Bound states of a network with two attractive vertices and three leads

The wires are AB, AD, BM, CD, DE, EH, IK, JM of length 1; AC, DF, DG, GI, GJ, JL of length 2. Half-infinite leads start at B, D and I. A continuous ψ has the energy ∫ψ′² + Σαψ(vertex)², with α = −1/2 at E and F; α = 0 at A, D, I, K and L; α = 1 at B, H and J; α = 2 at C, G and M. Count the levels λ = −κ² below the continuum, and bound them.

Bounds on λ and κ are rounded outwards (lower ones down, upper ones up), and for the supersolution κ coth κℓ is rounded down and κ/sinh κℓ up. Percentages and factors come from the printed bounds, and are rounded up.

For given vertex values, named after the vertices, the least energy is approached with ψ linear on the wires and nearly constant on the leads:

5A²/2 + 3B² + 7C²/2 + 4D² + 3E²/2 + 7G²/2 + 2H² + 3I²/2 + 3J² + K² + L²/2 + 4M² − 2AB − AC − 2AD − 2BM − 2CD − 2DE − DF − DG − 2EH − GI − GJ − 2IK − JL − 2JM
= 2(H − E/2)² + (E − D)² + (K − I)² + (1/2)(I − G)² + (1/2)(L − J)² + 3(B − A/3 − M/3)² + (7/2)(C − A/7 − 2D/7)² + (44/21)(A − 6D/11 − 7M/44)² + 3(G − D/6 − J/6)² + (29/12)(J − D/29 − 12M/29)² + (4083/1276)(M − 92D/1361)² + (5417/2722)(D − 1361F/5417)² − (1361/10834)F².

With one negative square, there is exactly one negative level.

Cutting every wire at its midpoint lowers all levels, and forcing ψ = 0 at a vertex's neighbours raises the lowest. Either way, each attractive vertex is left at the centre of a star, whose κ solves one equation.

vertex | cut star | pinned star
E | κ[2 tanh(κ/2)] = 1/2, κ ≤ 0.723 | unbound: Σ1/ℓ = 2 ≥ 1/2
F | κ[tanh(κ)] = 1/2, κ ≤ 0.772 | unbound: Σ1/ℓ = 1/2 ≥ 1/2

So λ₁ ≥ −0.596. No pinned star binds, though the network does.

For given vertex values, the least energy plus κ²∫ψ² is a quadratic form. Its matrix Q has the diagonal α + κ×(leads) + Σκ coth κℓ and the off-diagonals −κ/sinh κℓ. At κ = 0.35, (κ coth κℓ, κ/sinh κℓ) is (1.040, 0.980) for ℓ = 1; (0.579, 0.462) for ℓ = 2. Rounded down and applied to (9, 3, 6, 17, 16, 100, 3, 8, 2, 1, 2, 1, 1), Q gives

A: 2.659×9 − 0.980×(3 + 17) − 0.462×6 = 1.559
B: 3.430×3 − 0.980×(9 + 1) = 0.49
C: 3.619×6 − 0.462×9 − 0.980×17 = 0.896
D: 4.628×17 − 0.980×(9 + 6 + 16) − 0.462×(100 + 3) = 0.71
E: 1.580×16 − 0.980×(17 + 8) = 0.78
F: 0.079×100 − 0.462×17 = 0.046
G: 3.737×3 − 0.462×(17 + 2 + 1) = 1.971
H: 2.040×8 − 0.980×16 = 0.64
I: 1.969×2 − 0.462×3 − 0.980×2 = 0.592
J: 3.198×1 − 0.462×(3 + 1) − 0.980×1 = 0.37
K: 1.040×2 − 0.980×2 = 0.12
L: 0.579×1 − 0.462×1 = 0.117
M: 4.080×1 − 0.980×(3 + 1) = 0.16

Such a positive vector with no negative row (a supersolution) makes Q positive semidefinite, so λ₁ ≥ −0.1225. In general Q has one negative pivot for each level below −κ². Take the pivots from A to M.

At κ = 0.341 they are 2.65, 3.06, 3.52, 3.81, 1.32, 0.0082, 3.11, 0.145, 1.78, 3.00, 0.496, 0.503, 2.42, and at 0.34 the negative one is M's −9.0, so −0.11629 ≤ λ₁ ≤ −0.11560.

Against that upper bound, κ² of the deepest cut star overstates the binding energy by at most a factor of 5.2, and the supersolution, with κ set just above the numerical ground state's, overstates it by at most 6.0%.

With R the inverse of the zero-energy form's matrix, changing one α by −1/Rᵥᵥ makes that form singular, and a level passes through zero.

vertex | α | Rᵥᵥ | the count becomes
A | 0 | 0.4852 | 2 for α < about −2.06
B | 1 | 0.4330 | 2 for α < about −1.31
C | 2 | 0.2956 | 2 for α < about −1.38
D | 0 | 0 | 1 for every α
E | −1/2 | 1 | 2 for α < −3/2
F | −1/2 | −7.960 | 0 for α ≥ about −0.374
G | 2 | 0.3463 | 2 for α < about −0.888
H | 1 | 3/4 | 2 for α < −1/3
I | 0 | 2.346 | 2 for α < about −0.426
J | 1 | 636/1361 | 2 for α < −725/636 ≈ −1.14
K | 0 | 3.346 | 2 for α < about −0.299
L | 0 | 2.467 | 2 for α < about −0.405
M | 2 | 0.3125 | 2 for α < about −1.20